Ground-state phase diagram of the Ising model on the rectangular lattice

The infinite rectangular lattice consists of the integer points (x, y), with metric R² = x² + 2y². Each site has a spin σ = ±1, and H = Σ J σᵢσⱼ, counting each pair once, with couplings labelled by symmetry class.

class | R² | example | pairs per site
1 | 1 | (0,0) to (1,0) | 1
2 | 2 | (0,0) to (0,1) | 1
6 | 8 | (0,0) to (0,2) | 1
8 | 11 | (0,0) to (3,1) | 2

Bound the ground-state energy per site, E₀, for all real J₁, J₂, J₆ and J₈.

With spatial averages C = ⟨σᵢσⱼ⟩, the energy per site is E = J₁C₁ + J₂C₂ + J₆C₆ + 2J₈C₈. An inequality that holds in every state of a small cluster can be averaged over all the cluster's symmetry images. That makes it a linear constraint on these moments in any configuration, periodic or not. Below, a, b, c, … are the values on a cluster's sites, in order, and brackets give the classes of their pairs.

On the straight row a (0,0), b (0,1), c (0,2) [ab, bc in class 2; ac in 6], ⟨(a−b+c)²⟩ = 3 − 4C₂ + 2C₆ ≥ 1, as the sum is odd, so L₁ = 1 − 2C₂ + C₆ ≥ 0.
On the triangle a (0,0), b (3,1), c (0,2) [ac in 6; ab, bc in 8], (a−b+c)² ≥ 1 gives L₂ = 1 + C₆ − 2C₈ ≥ 0.
On the sites of L₂, (a+b+c)² ≥ 1 gives L₃ = 1 + C₆ + 2C₈ ≥ 0.
On the sites of L₁, (a+b+c)² ≥ 1 gives L₄ = 1 + 2C₂ + C₆ ≥ 0.
On a (−1,1), b (0,1), c (0,0), d (1,0), e (2,0) [ab, cd, de in 1; bc in 2; ea in 8], one of a = b, b = c, c = d, d = e, e ≠ a must fail. Their failure rates obey 3(1 − C₁)/2 + (1 − C₂)/2 + (1 + C₈)/2 ≥ 1, or L₅ = 3 − 3C₁ − C₂ + C₈ ≥ 0.
On a (0,0), b (1,0), c (2,0), d (−1,1), e (0,1) [ab, bc, de in 1; ea in 2; cd in 8], one of a = b, b = c, c = d, d = e, e ≠ a must fail. Their failure rates obey 3(1 − C₁)/2 + (1 − C₈)/2 + (1 + C₂)/2 ≥ 1, or L₆ = 3 − 3C₁ + C₂ − C₈ ≥ 0.
On a (0,0), b (0,1), c (3,0), d (2,0), e (1,0) [cd, de, ea in 1; ab in 2; bc in 8], one of a = b, b = c, c ≠ d, d ≠ e, e ≠ a must fail. Their failure rates obey (1 − C₂)/2 + (1 − C₈)/2 + 3(1 + C₁)/2 ≥ 1, or L₇ = 3 + 3C₁ − C₂ − C₈ ≥ 0.
On a (1,0), b (0,0), c (0,1), d (3,0), e (2,0) [ab, de, ea in 1; bc in 2; cd in 8], one of a ≠ b, b ≠ c, c ≠ d, d ≠ e, e ≠ a must fail. Their failure rates obey 3(1 + C₁)/2 + (1 + C₂)/2 + (1 + C₈)/2 ≥ 1, or L₈ = 3 + 3C₁ + C₂ + C₈ ≥ 0.

These, with the obvious 1 − C₆ ≥ 0, enclose a polytope with 10 vertices. As E is linear, its least value at a vertex bounds E₀ from below.

vertex | k with Lₖ = 0 | C₁ | C₂ | C₆ | C₈ | E
I | 1, 2, 5, 6 | 1 | 1 | 1 | 1 | J₁ + J₂ + J₆ + 2J₈
II | 3, 4, 5, 6 | 1 | −1 | 1 | −1 | J₁ − J₂ + J₆ − 2J₈
III | 1, 3, 7, 8 | −1 | 1 | 1 | −1 | J₂ + J₆ − J₁ − 2J₈
IV | 2, 4, 7, 8 | −1 | −1 | 1 | 1 | J₆ + 2J₈ − J₁ − J₂
V | 1, 2, 7 | −1/3 | 1 | 1 | 1 | (3J₂ + 3J₆ + 6J₈ − J₁)/3
VI | 1, 2, 3, 4, 5, 6 | 1 | 0 | −1 | 0 | J₁ − J₆
VII | 1, 2, 3, 4, 7, 8 | −1 | 0 | −1 | 0 | −J₁ − J₆
VIII | 1, 3, 5 | 1/3 | 1 | 1 | −1 | (J₁ + 3J₂ + 3J₆ − 6J₈)/3
IX | 2, 4, 6 | 1/3 | −1 | 1 | 1 | (J₁ − 3J₂ + 3J₆ + 6J₈)/3
X | 3, 4, 8 | −1/3 | −1 | 1 | −1 | (3J₆ − J₁ − 3J₂ − 6J₈)/3

Periodic structures realize these:
I: σ = +1 everywhere.
II: σ = −1 only where y ≡ 0 mod 2 (2-site cell).
III: σ = −1 only where x ≡ 0 mod 2 (2-site cell).
IV: σ = −1 only where x + y ≡ 0 mod 2 (2-site cell).
V: σ = +1 only where x ≡ 0 mod 3 (3-site cell).
VI: σ = −1 only where y ≡ 0, 1 mod 4 (4-site cell).
VII: σ = −1 only where 2x + y ≡ 0, 1 mod 4 (4-site cell).
VIII: σ = −1 only where x ≡ 0, 1, 2 mod 6 (6-site cell).
IX: σ = −1 only where x + 3y ≡ 0, 1, 2 mod 6 (6-site cell).
X: σ = −1 only where 2x + 3y ≡ 0, 1, 2 mod 6 (6-site cell).

As all 10 are realized, the bound is always exact. A realized vertex is a ground state wherever no adjacent vertex (in brackets) is lower, for example:
VIII: J₁ + 6J₈ ≥ 0 (I), J₁ ≥ 3J₂ (II), J₁ ≤ 0 (III), 2J₁ + 6J₈ ≥ 3J₂ + 6J₆ (VI).
IX: J₁ + 3J₂ ≥ 0 (I), J₁ ≥ 6J₈ (II), J₁ ≤ 0 (IV), 2J₁ + 3J₂ ≥ 6J₆ + 6J₈ (VI).
X: J₁ ≥ 0 (II), 3J₂ ≥ J₁ (III), 6J₈ ≥ J₁ (IV), 3J₂ + 6J₈ ≥ 2J₁ + 6J₆ (VII).

The last table starts from the box in which each moment has its own range, and admits the Lₖ by cluster size. It counts the region's vertices and those that a structure realizes. The searches whose results were kept took 0.5 s.

inequalities | vertices | realized | relative volume
none | 16 | 4 | 3.60
up to 3 sites | 10 | 6 | 1.20
up to 5 sites | 10 | 10 | 1.00